Sharing the field among bonds: the XYZ model in a field on an infinite sawtooth chain

Each site has a spin ½ with Pauli matrices X, Y, Z, and a string is a product of these. H is the sum of h over all shifts of the site numbers by multiples of 2. Enclose the ground-state energy per cell, e₀, for
  (a) h = −5X₁X₂ − Y₁Y₂ − 5X₁X₃ − Z₁Z₃ − 3X₂X₃ − Y₂Y₃ − 8Z₁ − 3Z₂
  (b) h = −19X₁X₂ − 3Y₁Y₂ − Z₁Z₂ − 8X₁X₃ + Z₁Z₃ − 10X₂X₃ − 2Y₂Y₃ − Z₂Z₃ − 15Z₁ − 9Z₂
  (c) h = −2X₁X₂ − 2Y₁Y₂ + Z₁Z₂ − 5X₁X₃ − Y₁Y₃ + Z₁Z₃ − 2X₂X₃ − Y₂Y₃ − 6Z₁ − 8Z₂
  (d) h = −3X₁X₂ − 5X₁X₃ − 2X₂X₃ + Y₂Y₃ − 3Z₁ − 8Z₂

Bounds are rounded outwards (lower ones down, upper ones up). Percentages come from the rounded numbers as printed.

(a) Giving each term its own lowest eigenvalue, e₀ ≥ −27. On one bond, ZZ = q = ±1 is conserved, so YY = −qXX and the second Z is q times the first. That leaves two anticommuting strings, so xXX + yYY + zZZ with fields −b and −b′ has the lowest level qz − √((x − qy)² + (b + qb′)²), listed below for q = 1 and then −1. Each site's field may be divided among its bonds so as to raise the total. Split h, up to shifts, into the left sides of
  −5X₁X₂ − Y₁Y₂ − (7/2)Z₁ − (3/2)Z₂ ≥ min(−√(4² + 5²), −√(6² + 2²)) = −√41
  −5X₁X₃ − Z₁Z₃ − (3/2)Z₁ − Z₃ ≥ min(−1 − √(5² + (5/2)²), 1 − √(5² + (1/2)²)) = −1 − 5√5/2
  −3X₂X₃ − Y₂Y₃ − (3/2)Z₂ − 2Z₃ ≥ min(−√(2² + (7/2)²), −√(4² + (1/2)²)) = −√65/2
So e₀ ≥ −1 − 5√5/2 − √41 − √65/2 ≥ −17.0245.

For an upper bound, take these blocks side by side (unnormalized, with Z = 1 on ↑), repeated every two sites:
  5|↑⟩ + 3|↓⟩ on site 1, with ⟨X₁⟩ = 15/17, ⟨Y₁⟩ = 0, ⟨Z₁⟩ = 8/17
  3|↑⟩ + 2|↓⟩ on site 2, with ⟨X₂⟩ = 12/13, ⟨Y₂⟩ = 0, ⟨Z₂⟩ = 5/13
A term's mean is the product of its parts' means in the blocks. This gives ⟨h⟩ = −5·(15/17)·(12/13) − 5·(15/17)·(15/17) − (8/17)·(8/17) − 3·(12/13)·(15/17) − 8·(8/17) − 3·(5/13) ≤ −15.5485.

Hence −17.0245 ≤ e₀ ≤ −15.5485, a gap of 9.5% of the trial energy's depth below the spectrum's mean (at 0). A ring of 12 sites gives −15.625 (uncertified).

(b) Term by term, e₀ ≥ −69. Split h, up to shifts, into the left sides of
  −19X₁X₂ − 3Y₁Y₂ − Z₁Z₂ − 6Z₁ − 6Z₂ ≥ min(−1 − √(16² + 12²), 1 − √(22² + 0²)) = −21
  −8X₁X₃ + Z₁Z₃ − 3Z₁ − 3Z₃ ≥ min(1 − √(8² + 6²), −1 − √(8² + 0²)) = −9
  −10X₂X₃ − 2Y₂Y₃ − Z₂Z₃ − 3Z₂ − 3Z₃ ≥ min(−1 − √(8² + 6²), 1 − √(12² + 0²)) = −11
So e₀ ≥ −41.

Both values of q tie on every bond, as these fields are tuned to make a product state exact. With ⟨Z⟩ = 1/3 and ⟨X⟩ = 2√2/3 on every site, ⟨h⟩ = −37·(8/9) − 1/9 − 24·(1/3) = −41. The bounds meet, so e₀ = −41.

(c) Term by term, e₀ ≥ −29. Split h, up to shifts, into the left sides of
  −2X₁X₂ − 2Y₁Y₂ + Z₁Z₂ − 2Z₁ − 5Z₂ ≥ min(1 − √(0² + 7²), −1 − √(4² + 3²)) = −6
  −5X₁X₃ − Y₁Y₃ + Z₁Z₃ − 2Z₁ − (3/2)Z₃ ≥ min(1 − √(4² + (7/2)²), −1 − √(6² + (1/2)²)) = −1 − √145/2
  −2X₂X₃ − Y₂Y₃ − 3Z₂ − (1/2)Z₃ ≥ min(−√(1² + (7/2)²), −√(3² + (5/2)²)) = −√61/2
So e₀ ≥ −7 − √61/2 − √145/2 ≥ −16.9260.

For an upper bound, take the state, repeated every two sites:
  7|↑↑⟩ + 2|↑↓⟩ + 5|↓↑⟩ + |↓↓⟩ on sites 1 and 2, with ⟨X₁⟩ = 74/79, ⟨Y₁⟩ = ⟨Y₂⟩ = 0, ⟨Z₁⟩ = 27/79, ⟨X₂⟩ = 38/79, ⟨Z₂⟩ = 69/79, ⟨X₁X₂⟩ = 34/79, ⟨Y₁Y₂⟩ = 6/79, ⟨Z₁Z₂⟩ = 21/79
This gives ⟨h⟩ = −2·(34/79) − 2·(6/79) + 21/79 − 5·(74/79)·(74/79) + (27/79)·(27/79) − 2·(38/79)·(74/79) − 6·(27/79) − 8·(69/79) ≤ −14.9562.

Hence −16.9260 ≤ e₀ ≤ −14.9562, a gap of 13% of the trial energy's depth below the spectrum's mean (at 0). A ring of 12 sites gives −15.078.

(d) Term by term, e₀ ≥ −22. Split h, up to shifts, into the left sides of
  −3X₁X₂ − 4Z₂ ≥ min(−√(3² + 4²), −√(3² + 4²)) = −5
  −5X₁X₃ − (3/2)Z₁ − 2Z₃ ≥ min(−√(5² + (7/2)²), −√(5² + (1/2)²)) = −√149/2
  −2X₂X₃ + Y₂Y₃ − 4Z₂ + (1/2)Z₃ ≥ min(−√(3² + (7/2)²), −√(1² + (9/2)²)) = −√85/2
So e₀ ≥ −5 − √85/2 − √149/2 ≥ −15.7131.

For an upper bound, take the state, repeated every two sites:
  4|↑↑⟩ + 3|↑↓⟩ + |↓↑⟩ + |↓↓⟩ on sites 2 and 3, with ⟨X₂⟩ = ⟨X₂X₃⟩ = 14/27, ⟨Z₂⟩ = 23/27, ⟨X₃⟩ = 26/27, ⟨Z₃⟩ = 7/27, ⟨Y₂Y₃⟩ = −2/27
This gives ⟨h⟩ = −3·(26/27)·(14/27) − 5·(26/27)·(26/27) − 2·(14/27) − 2/27 − 3·(7/27) − 8·(23/27) ≤ −14.8381.

Hence −15.7131 ≤ e₀ ≤ −14.8381, a gap of 5.9% of the trial energy's depth below the spectrum's mean (at 0). A ring of 12 sites gives −14.864.